# A lower bound from separate bonds, with squares for the couplings between them: 6 electrons in 5 orbitals of cis-dichloroethylene with its Cl1–C2–C3–Cl4 dihedral at 0°

cis-dichloroethylene (C₂H₂Cl₂, SMILES Cl/C=C\Cl, with its heavy atoms numbered from the left), with its Cl1–C2–C3–Cl4 dihedral at 0°. Bond lengths in Å: C2–C3 1.32; C3–Cl4 1.71. We keep 6 electrons in 5 atom-centred combinations of RHF/cc-pVDZ orbitals, and freeze the other 42. They are 1 = sp(C3→Cl4), 2 = sp(Cl4→C3), 3 = p(Cl4), 4 = p(C2), 5 = p(C3). Only the Coulomb integrals (pp|qq) and the larger exchange integrals (pq|pq) are kept, and the mean field of the others is included in h.

H = Σ h_pq E_pq + ½ Σ (pq|rs) (E_pq E_rs − δ_qr E_ps), where E_pq = a†_p↑ a_q↑ + a†_p↓ a_q↓. It is defined by these rounded integrals, in units of 10 millihartree, with h_pq = h_qp and (pq|rs) = (qp|rs) = (rs|pq). Any others are zero.
h11 = −256, h22 = −260, h33 = −231, h44 = −166, h55 = −217, h12 = −37, h45 = −16
(11|11) = 78, (11|22) = 45, (11|33) = 33, (11|44) = 32, (11|55) = 59, (22|22) = 66, (22|33) = 51, (22|44) = 22, (22|55) = 34, (33|33) = 53, (33|44) = 19, (33|55) = 27, (44|44) = 60, (44|55) = 34, (55|55) = 60
(15|15) = 5, (23|23) = 5

Proved bounds are rounded outwards, the gaps between them come from the printed numbers, and a number after “at most” is rounded up. Means, estimates and other approximate numbers below are rounded one at a time, so a list of them can miss its exact total in the last digit, and one that shows as zero may just be small. The bounds and gains that are used to compare choices come from unrounded coefficients, so a proof with rounded ones can differ from them. Choices that are combined are tuned again together, so their gains do not simply add.

The aim is to bound the lowest energy E of 6 electrons from below, while solving nothing larger than two orbitals. Write E12 for E_pq with p = 1 and q = 2, n1 = E11, T12 = E12 + E21, d1 = n1 (n1 − 1)/2 for double occupation, and |X|² = X†X.

An exchange integral K = (pq|pq) contributes −½ K n_p n_q − 2K S_p·S_q + K P_pq to H, where S_p is the spin in orbital p and P_pq = (E_pq² + E_qp²)/2 moves a pair. Between fragments, count its first term as part of the Coulomb repulsion.

## Choosing the fragments

Keep together pairs of orbitals that form bonds in the Hartree–Fock state, and give each fragment the number of electrons that it has there, rounded:
A: orbitals 1 and 2, joined by h12 = −37, with two electrons
B: orbital 3, with two electrons
C: orbitals 4 and 5, joined by h45 = −16, with two electrons
Solving each bond in the mean field of the rest gives occupations near m = (0.9, 1.1, 2, 1, 1). The potential that these put on each orbital from the other fragments is (154.5, 153, 129.05, 91, 142.25). Measure each fragment's excess of electrons Q, and each bond's dipole D, from them:
QA = n1 + n2 − 2, QB = n3 − 2, QC = n4 + n5 − 2
DA = (n1 − n2)/2 + 0.1, DC = (n4 − n5)/2

Then, with the mean field's double counting as the constant,
H = −399.35 + HA + HB + HC + W − 10 S1·S5 + 5 P15 − 10 S2·S3 + 5 P23
HA = −101.5 n1 − 107 n2 + 78 d1 + 66 d2 + 45 n1 n2 − 37 T12
HB = −101.95 n3 + 53 d3
HC = −75 n4 − 74.75 n5 + 60 d4 + 60 d5 + 34 n4 n5 − 16 T45
W = 40.75 QA QB + 36.125 QA QC − 18.25 QA DC + 23 QB QC − 15.5 QB DA − 8 QB DC + 16.25 QC DA − 12.5 DA DC

## A trial state

Each bond's lowest singlet comes from a 3 × 3 matrix. With the electrons created in the order of their orbitals, up before down, the fragments' states are close to
φA = 37|20⟩ + 50|↑↓⟩ − 50|↓↑⟩ + 48|02⟩, with ⟨HA⟩ ≈ −225.83 and ⟨DA²⟩ ≈ 0.41
φB = |2⟩, with ⟨HB⟩ ≈ −150.90
φC = 34|20⟩ + 50|↑↓⟩ − 50|↓↑⟩ + 34|02⟩, with ⟨HC⟩ ≈ −137.29 and ⟨DC²⟩ ≈ 0.32
From the unrounded means, their product Φ has an energy of about −913.37. Mixing in a little of what the couplings do to it, in amounts that are tuned numerically with the whole of H, gives
ψ = (1 + 0.08 DA DC) Φ
and summing exactly over its determinants shows that E ≤ −913.51.

## A first bound

Each P_pq − 2 S_p·S_q is at least −1, as its two parts act on different occupations, so the exchange contributes at least −10. W has only cross terms, and since 2xy ≥ −x² − y², it becomes a sum of squares once enough of each Q² and D² is added. What is added is subtracted from that fragment's Hamiltonian. The amounts are tuned numerically. A Q² costs nothing so long as the fragment still prefers its own number of electrons, but a D² costs its mean value, so the tuning keeps those small.

Completing squares exactly, with the last Q eliminated, confirms that
W + 39.7 QA² + 31.9 QB² + 29.5 QC² + 13.7 DA² + 11.3 DC² ≥ 0.
Subtract from each fragment's Hamiltonian all the terms that were added for it to complete squares, and also μQ, with μ = −11, which changes nothing as the Q add up to zero. Its lowest levels with each number of electrons, rounded down, are then these.

| fragment | 0 | 1 | 2 | 3 | 4 |
| --- | --- | --- | --- | --- | --- |
| A | −180.94 | −195.54 | −231.72 | −220.75 | −229.94 |
| B | −149.60 | −144.85 | −150.90 | none | none |
| C | −140.00 | −134.21 | −141.24 | −133.96 | −139.50 |

Adding the lowest of each gives E ≥ −399.35 − 10 − 231.72 − 150.9 − 141.24 = −933.21.

The lower bound is at most 19.70 below the upper bound. Evaluating each nonnegative part in ψ shows where that slack lies.

| part | slack |
| --- | --- |
| the bound on the exchange | 10.00 |
| the quadratic form | 8.97 |
| fragment A, above its lowest level | 0.31 |
| fragment B, above its lowest level | 0.00 |
| fragment C, above its lowest level | 0.41 |
| rounding of the total and of the rows above | 0.01 |

## What to improve

The couplings lower the energy from Φ to ψ by only about 0.14, as they act at second order, while this bound pays for them at first order. The cure is to use squares whose large part gives zero on Φ.

With the best coefficients, better squares would gain this much (computed, not proved).

| better squares for | gain |
| --- | --- |
| the exchange | 8.40 |
| the dipoles | 9.40 |

Treat the exchange and the dipoles. Together they could gain about 18.87.

Besides rounding, two things can make a proof fall short: its tuning leaves safety margins, and it doesn't split a coupling between two fragments if either unrounded part would be under a fifth of it.

## Squares for the exchange

The spin S_p of one orbital in a bond turns the bond's singlet into its triplet. So does the anti-Hermitian spin current S_pq − S_qp, where S_pq = ½ a_p† σ a_q with σ the Pauli matrices. A combination Y of the two annihilates the singlet if, apart from its sign, the current's coefficient is the covalent amplitude divided by the sum of the ionic ones. Rounding that gives
Y1 = S1 − 0.59(S12 − S21)
Y2 = S2 + 0.59(S12 − S21)
Y5 = S5 + 0.74(S45 − S54)

The spin of a filled or empty orbital gives zero on Φ as it is, so there Y_p = S_p. For a spin S_r in another fragment, summing over components, |α Y_p + ½ τ S_r|²/α = τ S_p·S_r + α |Y_p|² + (τ²/4α) S_r², and α can grow until an excited level of p's fragment comes down to its ground state. With tuned values, and rounding up,
−8 S1·S5 + 37|Y1|² + 0.44 S5² ≥ 0
−2 S1·S5 + 9.3|Y5|² + 0.11 S1² ≥ 0
−10 S2·S3 + 1.57|Y2|² + 16 S3² ≥ 0

Removing a pair from orbital p, with b_p = a_p↓ a_p↑, either starts from Q > 0 in its fragment or ends at Q < −1. With brackets for the projectors on these, and e_p = 1 − n_p + d_p for an empty orbital, the squares |α b_p [Q > 0] + τ b_q|²/α + |α′ b_p† [Q < −1] + τ b_q†|²/α′ give, after rounding up,
5 P15 + 34 d1 [QA > 0] + 0.74 d5 + 77 e1 [QA < −1] + 0.33 e5 ≥ 0
5 P23 + 35 e3 [QB < −1] + 0.72 e2 ≥ 0

## Squares for the dispersion

Give half of each product of two dipoles to each of its bonds. The terms of W with a dipole are then Σ D V, where the fields are
VA = −15.5 QB + 16.25 QC − 6.25 DC
VC = −18.25 QA − 8 QB − 6.25 DA
D doesn't vanish on a bond's state φ, but the anti-Hermitian current E_pq − E_qp excites φ in nearly the same way. So R = D + y (E_pq − E_qp) nearly annihilates it, when y minimizes the length of Rφ:
RA = DA − 0.42(E12 − E21), with ⟨|RA|²⟩ ≈ 0.000 in φA
RC = DC − 0.34(E45 − E54), with ⟨|RC|²⟩ ≈ 0.000 in φC
The current drops out of the cross term of the square w |R + V/2w|² = w |R|² + D V + V²/4w, because it commutes with V. That replaces D V by −V²/4w, a polarization energy, and subtracts w |R|² from the bond's Hamiltonian. So w can grow until that brings one of the bond's other levels down to φ. Tuning all the coefficients together gives w = 41.2 for A and w = 31.3 for C. What is left of W is its terms with two Q, which we call W′.

## The improved bound

Completing squares exactly, with the last Q eliminated, confirms that
W′ − VA²/164.8 − VC²/125.2 + 28.4 QA² + 20.4 QB² + 23.6 QC² + 0.5 DA² + 0.4 DC² ≥ 0.
Subtract from each fragment's Hamiltonian all the terms that were added for it to complete squares, and also μQ, with μ = −16, which changes nothing as the Q add up to zero. Its lowest levels with each number of electrons, rounded down, are then these.

| fragment | 0 | 1 | 2 | 3 | 4 |
| --- | --- | --- | --- | --- | --- |
| A | −223.74 | −207.03 | −226.23 | −225.62 | −209.02 |
| B | −148.60 | −150.35 | −150.90 | none | none |
| C | −126.73 | −137.03 | −137.82 | −127.03 | −106.64 |

Adding the lowest of each gives E ≥ −399.35 − 226.23 − 150.9 − 137.82 = −914.3.

The lower bound is at most 0.79 below the upper bound. Evaluating each nonnegative part in ψ shows where that slack lies.

| part | slack |
| --- | --- |
| the squares for S1·S5 | 0.27 |
| the squares for P15 | 0.17 |
| the squares for S2·S3 | 0.00 |
| the squares for P23 | 0.11 |
| the square with RA | 0.02 |
| the square with RC | 0.04 |
| the quadratic form | 0.13 |
| fragment A, above its lowest level | 0.03 |
| fragment B, above its lowest level | 0.00 |
| fragment C, above its lowest level | 0.01 |
| rounding of the total and of the rows above | 0.01 |

## Result

So −914.30 ≤ E ≤ −913.51 is proved for this Hamiltonian. The window is 0.79 wide (about 7.9 millihartree). Diagonalizing in floating point gives E ≈ −913.65, which isn't part of the proof.

# The same method for 6 electrons in 5 orbitals of cis-dichloroethylene with its Cl1–C2–C3–Cl4 dihedral at 88°

cis-dichloroethylene (C₂H₂Cl₂, SMILES Cl/C=C\Cl, with its heavy atoms numbered from the left), turned about its C2–C3 bond so that the dihedral Cl1–C2–C3–Cl4 is 88° (from 0°). Bond lengths in Å: C2–C3 1.32; C3–Cl4 1.71. We keep 6 electrons in 5 atom-centred combinations of RHF/cc-pVDZ orbitals, and freeze the other 42. They are 1 = sp(C3→Cl4), 2 = sp(Cl4→C3), 3 = p(Cl4), 4 = p(C2), 5 = p(C3). Only the Coulomb integrals (pp|qq) and the larger exchange integrals (pq|pq) are kept, and the mean field of the others is included in h. Off-diagonal elements of h that are smaller than 20 millihartree are dropped.

H = Σ h_pq E_pq + ½ Σ (pq|rs) (E_pq E_rs − δ_qr E_ps), where E_pq = a†_p↑ a_q↑ + a†_p↓ a_q↓. It is defined by these rounded integrals, in units of 10 millihartree, with h_pq = h_qp and (pq|rs) = (qp|rs) = (rs|pq). Any others are zero.
h11 = −252, h22 = −259, h33 = −232, h44 = −165, h55 = −216, h12 = −35, h14 = −9, h24 = 2, h25 = −10, h35 = 4, h45 = −14
(11|11) = 77, (11|22) = 44, (11|33) = 33, (11|44) = 32, (11|55) = 58, (22|22) = 66, (22|33) = 51, (22|44) = 22, (22|55) = 34, (33|33) = 53, (33|44) = 20, (33|55) = 28, (44|44) = 59, (44|55) = 33, (55|55) = 59
(15|15) = 5, (23|23) = 5

The aim is to bound the lowest energy E of 6 electrons from below, while solving nothing larger than two orbitals.

## Choosing the fragments

Keep together pairs of orbitals that form bonds in the Hartree–Fock state, and give each fragment the number of electrons that it has there, rounded:
A: orbitals 1 and 2, joined by h12 = −35, with two electrons
B: orbital 3, with two electrons
C: orbitals 4 and 5, joined by h45 = −14, with two electrons
Solving each bond in the mean field of the rest gives occupations near m = (0.9, 1.1, 2, 1, 1). The potential that these put on each orbital from the other fragments is (153.5, 153, 131.05, 93, 143.35). Measure each fragment's excess of electrons Q, and each bond's dipole D, from them:
QA = n1 + n2 − 2, QB = n3 − 2, QC = n4 + n5 − 2
DA = (n1 − n2)/2 + 0.1, DC = (n4 − n5)/2

Then, with the mean field's double counting as the constant,
H = −402.45 + HA + HB + HC + W − 9 T14 + 2 T24 − 10 T25 + 4 T35 − 10 S1·S5 + 5 P15 − 10 S2·S3 + 5 P23
HA = −98.5 n1 − 106 n2 + 77 d1 + 66 d2 + 44 n1 n2 − 35 T12
HB = −100.95 n3 + 53 d3
HC = −72 n4 − 72.65 n5 + 59 d4 + 59 d5 + 33 n4 n5 − 14 T45
W = 40.75 QA QB + 35.875 QA QC − 17.75 QA DC + 24 QB QC − 15.5 QB DA − 8 QB DC + 15.75 QC DA − 11.5 DA DC

## A trial state

Each bond's lowest singlet comes from a 3 × 3 matrix. With the electrons created in the order of their orbitals, up before down, the fragments' states are close to
φA = 35|20⟩ + 50|↑↓⟩ − 50|↓↑⟩ + 48|02⟩, with ⟨HA⟩ ≈ −218.89 and ⟨DA²⟩ ≈ 0.40
φB = |2⟩, with ⟨HB⟩ ≈ −148.90
φC = 31|20⟩ + 50|↑↓⟩ − 50|↓↑⟩ + 33|02⟩, with ⟨HC⟩ ≈ −129.52 and ⟨DC²⟩ ≈ 0.29
From the unrounded means, their product Φ has an energy of about −899.76. Mixing in a little of what the couplings do to it, in amounts that are tuned numerically with the whole of H, gives
ψ = (1 + 0.09 DA DC + 0.09 E14 − 0.03 E15 − 0.04 E24 + 0.07 E25 + 0.05 E41 + 0.04 E51 + 0.08 E52 − 0.07 E53) Φ
and summing exactly over its determinants shows that E ≤ −900.59.

## A first bound

Each T lies between −2 and 2, so the hops between fragments contribute at least −50. Each P_pq − 2 S_p·S_q is at least −1, as its two parts act on different occupations, so the exchange contributes at least −10.

Completing squares exactly, with the last Q eliminated, confirms that
W + 38.2 QA² + 32 QB² + 28 QC² + 13.5 DA² + 11.1 DC² ≥ 0.
Subtract from each fragment's Hamiltonian all the terms that were added for it to complete squares, and also μQ, with μ = −10, which changes nothing as the Q add up to zero. Its lowest levels with each number of electrons, rounded down, are then these.

| fragment | 0 | 1 | 2 | 3 | 4 |
| --- | --- | --- | --- | --- | --- |
| A | −172.94 | −189.05 | −224.61 | −214.85 | −222.94 |
| B | −148.00 | −142.95 | −148.90 | none | none |
| C | −132.00 | −127.11 | −133.18 | −126.76 | −131.30 |

Adding the lowest of each gives E ≥ −402.45 − 50 − 10 − 224.61 − 148.9 − 133.18 = −969.14.

The lower bound is at most 68.55 below the upper bound.

| part | slack |
| --- | --- |
| the bound on the hops | 48.70 |
| the bound on the exchange | 10.01 |
| the quadratic form | 8.67 |
| fragment A, above its lowest level | 0.55 |
| fragment B, above its lowest level | 0.03 |
| fragment C, above its lowest level | 0.58 |
| rounding of the total and of the rows above | 0.01 |

## What to improve

The couplings lower the energy from Φ to ψ by only about 0.83, as they act at second order, while this bound pays for them at first order.

For the hops, it may help to use each bond's bonding and antibonding orbitals, which are nearly full and nearly empty unless the bond is stretched. Name them after the bond, with a star for antibonding. Before normalizing, simple ones are
A = (1, 1) and A* = (1, −1) on orbitals 1 and 2, with ⟨nA*⟩ ≈ 0.03 in φA
C = (1, 1) and C* = (1, −1) on orbitals 4 and 5, with ⟨nC*⟩ ≈ 0.09 in φC
Between the normalized orbitals, the hops are
−8.5 T(A, C) + 1.5 T(A, C*) − 0.5 T(A*, C) − 10.5 T(A*, C*) + (4/√2) T(3, C) − (4/√2) T(3, C*)

With the best coefficients, better squares would gain this much (computed, not proved).

| better squares for | gain |
| --- | --- |
| the hops as they stand | 16.23 |
| the hops in terms of bonding and antibonding orbitals | 44.61 |
| the exchange | 8.29 |
| the dipoles | 8.86 |

Combined with the exchange and the dipoles, the two ways of treating the hops would gain about 34.44 and 58.95 in all, when tuned together. Treat the hops in terms of bonding and antibonding orbitals, the exchange and the dipoles.

## Squares for the hops that Pauli's principle blocks

A hop τ T between two nearly full orbitals p and q can hardly act. Summing over spin, |α a_p† − τ a_q†|²/α = τ T_pq + α (2 − n_p) + (τ²/α)(2 − n_q), in which both new terms nearly vanish on Φ. Between two nearly empty orbitals, use |α a_p + τ a_q|²/α in the same way. With α tuned, and rounding up,
−8.5 T(A, C) + 14.9(2 − nA) + 4.85(2 − nC) ≥ 0
−10.5 T(A*, C*) + 12.3 nA* + 8.97 nC* ≥ 0
(4/√2) T(3, C) + 4.74(2 − n3) + 1.69(2 − nC) ≥ 0

## Squares for the charge transfer

Let [Q > 0] and [Q < 0] project on too many and too few electrons in the fragment of orbital p. Removing an electron from p either starts from Q > 0 or ends at Q < 0, so, summing over spin,
|α a_p [Q > 0] + τ a_q|²/α + |α′ a_p† [Q < 0] − τ a_q†|²/α′ = τ T_pq + α n_p [Q > 0] + (τ²/α) n_q + α′ (2 − n_p) [Q < 0] + (τ²/α′)(2 − n_q).
The terms with α and α′ act only on ionized fragments, whose levels have room to come down. A hop's coefficient can be split into a part τ for each of its ends, to use the room in both fragments. With tuned values, and rounding up,
0.5 T(A, C*) + 0.58 nA [QA > 0] + 0.44 nC* + 11(2 − nA) [QA < 0] + 0.03(2 − nC*) ≥ 0
T(A, C*) + 5.8 nC* [QC > 0] + 0.18 nA + 1.2(2 − nC*) [QC < 0] + 0.84(2 − nA) ≥ 0
−0.5 T(A*, C) + 1.1 nC [QC > 0] + 0.23 nA* + 2.8(2 − nC) [QC < 0] + 0.09(2 − nA*) ≥ 0
−(4/√2) T(3, C*) + 8.4(2 − n3) [QB < 0] + 0.96(2 − nC*) ≥ 0

## Squares for the exchange

The spin S_p of one orbital in a bond turns the bond's singlet into its triplet. So does the anti-Hermitian spin current S_pq − S_qp, where S_pq = ½ a_p† σ a_q with σ the Pauli matrices. A combination Y of the two annihilates the singlet if, apart from its sign, the current's coefficient is the covalent amplitude divided by the sum of the ionic ones. Rounding that gives
Y1 = S1 − 0.6(S12 − S21)
Y2 = S2 + 0.6(S12 − S21)

With tuned values, and rounding up,
−10 S1·S5 + 10.5|Y1|² + 2.39 S5² ≥ 0
−10 S2·S3 + 7.71|Y2|² + 3.25 S3² ≥ 0

Removing a pair from orbital p, with b_p = a_p↓ a_p↑, either starts from Q > 0 in its fragment or ends at Q < −1. With brackets for the projectors on these, and e_p = 1 − n_p + d_p for an empty orbital, the squares |α b_p [Q > 0] + τ b_q|²/α + |α′ b_p† [Q < −1] + τ b_q†|²/α′ give
5 P15 + 8.3 d1 [QA > 0] + 3.02 d5 + 26 e1 [QA < −1] + 0.97 e5 ≥ 0
5 P23 + 19 e3 [QB < −1] + 1.32 e2 ≥ 0

## Squares for the dispersion

The terms of W with a dipole are then Σ D V, where the fields are
VA = −15.5 QB + 15.75 QC − 5.75 DC
VC = −17.75 QA − 8 QB − 5.75 DA
D doesn't vanish on a bond's state φ, but the anti-Hermitian current E_pq − E_qp excites φ in nearly the same way. So R = D + y (E_pq − E_qp) nearly annihilates it, when y minimizes the length of Rφ:
RA = DA − 0.41(E12 − E21), with ⟨|RA|²⟩ ≈ 0.001 in φA
RC = DC − 0.32(E45 − E54), with ⟨|RC|²⟩ ≈ 0.000 in φC
Tuning all the coefficients together gives w = 21 for A and w = 12.4 for C.

## The improved bound

Completing squares exactly, with the last Q eliminated, confirms that
W′ − VA²/84 − VC²/49.6 + 28.1 QA² + 19 QB² + 20.9 QC² + 2.1 DA² + 2.5 DC² ≥ 0.
Subtract from each fragment's Hamiltonian all the terms that were added for it to complete squares, and also μQ, with μ = −13, which changes nothing as the Q add up to zero. Its lowest levels with each number of electrons, rounded down, are then these.

| fragment | 0 | 1 | 2 | 3 | 4 |
| --- | --- | --- | --- | --- | --- |
| A | −219.62 | −213.23 | −222.03 | −221.54 | −211.52 |
| B | −147.28 | −148.53 | −148.90 | none | none |
| C | −133.63 | −136.51 | −136.98 | −136.47 | −132.54 |

Adding the lowest of each gives E ≥ −402.45 − 222.03 − 148.9 − 136.98 = −910.36.

The lower bound is at most 9.77 below the upper bound.

| part | slack |
| --- | --- |
| the squares for T(A, C) | 0.75 |
| the squares for T(A, C*) | 0.37 |
| the squares for T(A*, C) | 0.18 |
| the squares for T(A*, C*) | 0.95 |
| the squares for T(3, C) | 0.16 |
| the squares for T(3, C*) | 1.34 |
| the squares for S1·S5 | 1.28 |
| the squares for P15 | 0.62 |
| the squares for S2·S3 | 0.02 |
| the squares for P23 | 0.19 |
| the square with RA | 0.13 |
| the square with RC | 0.21 |
| the quadratic form | 1.21 |
| fragment A, above its lowest level | 0.85 |
| fragment B, above its lowest level | 0.00 |
| fragment C, above its lowest level | 1.50 |
| rounding of the total and of the rows above | 0.01 |

## Result

So −910.36 ≤ E ≤ −900.59 is proved for this Hamiltonian. The window is 9.77 wide (about 98 millihartree). Diagonalizing in floating point gives E ≈ −900.98, which isn't part of the proof.